Density-matrix conditions for the dianion of triafulvalene in the Hubbard model

The neutral parent is C₆H₄, with the SMILES C1=CC1=C1C=C1. Its six carbons, numbered in that order, have one π orbital each, and the seven bonds are 1–2–3–4–5–6, 1–3 and 4–6. The Hamiltonian is H = −t Σ hᵢⱼ + U Σ nᵢ↑nᵢ↓, where hᵢⱼ = Σσ (c†ᵢσ cⱼσ + h.c.) hops along a bond. Here t = 1 and U = 4, so energies are in units of t.

We bound E₀, the lowest energy of this finite lattice model with eight π electrons and any spin, by minimizing ⟨H⟩ under conditions that every two-electron density matrix obeys. The dual solutions are verified in interval arithmetic.

Bounds are rounded outwards (lower ones down, upper ones up). Gaps, gains and their percentages come from the printed numbers.

The Hückel levels are −2.414, −1.732, 0.414, 1 (twice) and 1.732, so eight free electrons leave an open shell, with two in the two orbitals at 1. The best determinant found, which breaks spin symmetry with |n↑ − n↓| up to 0.65, gives E₀ ≤ 3.5925 and a numerical eigenvector of spin 0 over 225 determinants gives E₀ ≤ 3.3882, a correlation energy of 0.2043.

Averaged over spin rotations and the eight permutations of the atoms that preserve H, the one- and two-electron density matrices have 85 distinct entries, which fix ⟨H⟩ and are tied by ⟨Σnᵢ⟩ = 8 and ⟨c†c(Σnᵢ − 8)⟩ = 0. Condition D asks for ⟨A†A⟩ ≥ 0 for every combination A of products cc, which gives blocks of 21 singlet and 15 triplet pairs. Alone, it lets all 28 electron pairs take the ground state of two electrons with the one-body terms divided by 7. That energy is at least −0.6037 for a singlet and −0.5924 for a triplet, so E₀ ≥ 28×(−0.6037) = −16.9036. This puts 5.90 electrons in one orbital.

Q does the same for c†c†, and G for c†c less a constant, with 36 charge and 36 spin operators. T1 and T2 ask for ⟨A†A + AA†⟩ ≥ 0 with A made of ccc or of c†cc, in which three-electron terms cancel; T2 has 216 spin-½ and 90 spin-3/2 operators. Symmetry splits the blocks further.

conditions | largest block | seconds | E₀ ≥ | gap/correlation energy
DQ | 8 | 0.1 | 3.115 | 134%
DG | 10 | 0.2 | 2.421 | 473%
DQG | 10 | 0.2 | 3.3594 | 14%
DQG + T1 | 18 | 0.3 | 3.3750 | 6.5%
DQG + T2 terms within a bond | 14 | 0.3 | 3.3606 | 14%
DQG + T2 terms on any two atoms | 26 | 0.3 | 3.3694 | 9.2%
DQG + T1 + T2 | 56 | 1.3 | 3.3878 | 0.20%

The optima found violate the missing conditions by these lowest eigenvalues, for A with a unit vector of coefficients over distinct products of spin orbitals.

optimum | Q (singlet, triplet) | G (charge, spin) | T1 (spin ½, 3/2) | T2 (spin ½, 3/2)
D | −2.9, −2.9 | −9.9, −18 | −3.0, −3.0 | −18, −18
DQ | imposed | −0.27, −0.14 | −0.14, −0.085 | −0.28, −0.19
DG | −0.24, −0.035 | imposed | −0.17, ≥ 0 | −0.27, −0.12
DQG | imposed | imposed | −0.017, −0.0041 | −0.023, −0.032
DQG + T1 | imposed | imposed | imposed | −0.0063, −0.0076

A most violated T2 operator at the DQG optimum has 0%, 41% and 59% of its weight on one, two and three atoms. Of the 0.0284 that T1 and T2 gain together, T1 alone brings 55% and T2 within bonds 4%. Taking one block out of DQG lowers its unrounded bound by 0.801 for Q's singlets, 0.027 for G's spin block, 0.012 for Q's triplets, 0.010 for D's singlets and 0.006 for G's charge block, and by under 0.001 for D's triplets. Some of the uncertified optimal moments compare with the symmetry-averaged trial state's as follows.

moment | DQ | DQG | all five | trial state
⟨n₁⟩ | 1.365 | 1.354 | 1.355 | 1.355
⟨n₃⟩ | 1.270 | 1.292 | 1.289 | 1.289
⟨n₁↑n₁↓⟩ | 0.366 | 0.356 | 0.358 | 0.358
⟨n₃↑n₃↓⟩ | 0.291 | 0.328 | 0.328 | 0.328
⟨h₁₂⟩ | 0.730 | 0.720 | 0.711 | 0.711
⟨h₁₃⟩ | 0.603 | 0.614 | 0.619 | 0.619
⟨h₃₄⟩ | 1.202 | 1.067 | 1.067 | 1.066
⟨S₁·S₂⟩ | 0.041 | 0.061 | 0.070 | 0.070
⟨S₁·S₃⟩ | −0.019 | 0.033 | 0.034 | 0.035
⟨S₃·S₄⟩ | −0.445 | −0.286 | −0.273 | −0.273
natural occupation 3 | 1.831 | 1.730 | 1.715 | 1.714
natural occupation 4 | 1.000 | 0.994 | 1.000 | 1.000
natural occupation 5 | 1.000 | 0.994 | 1.000 | 1.000
natural occupation 6 | 0.200 | 0.308 | 0.309 | 0.309

As U varies, the first three rungs give these lower bounds.

U | best determinant | trial spin | E₀ ≤ | DQ | DG | DQG | last gap/correlation energy
−4 | −18.019 | 0 | −18.699 | −33.346 | −19.032 | −18.804 | 15%
1 | −3.0547 | 0 | −3.1090 | −3.178 | −3.199 | −3.1144 | 9.9%
2 | −0.722 | 0 | −0.873 | −1.030 | −1.172 | −0.885 | 7.9%
4 | 3.5925 | 0 | 3.3882 | 3.115 | 2.421 | 3.3594 | 14%
8 | 11.781 | 0 | 11.594 | 11.226 | 8.731 | 11.542 | 28%
16 | 27.854 | 0 | 27.718 | 27.296 | 20.190 | 27.644 | 54%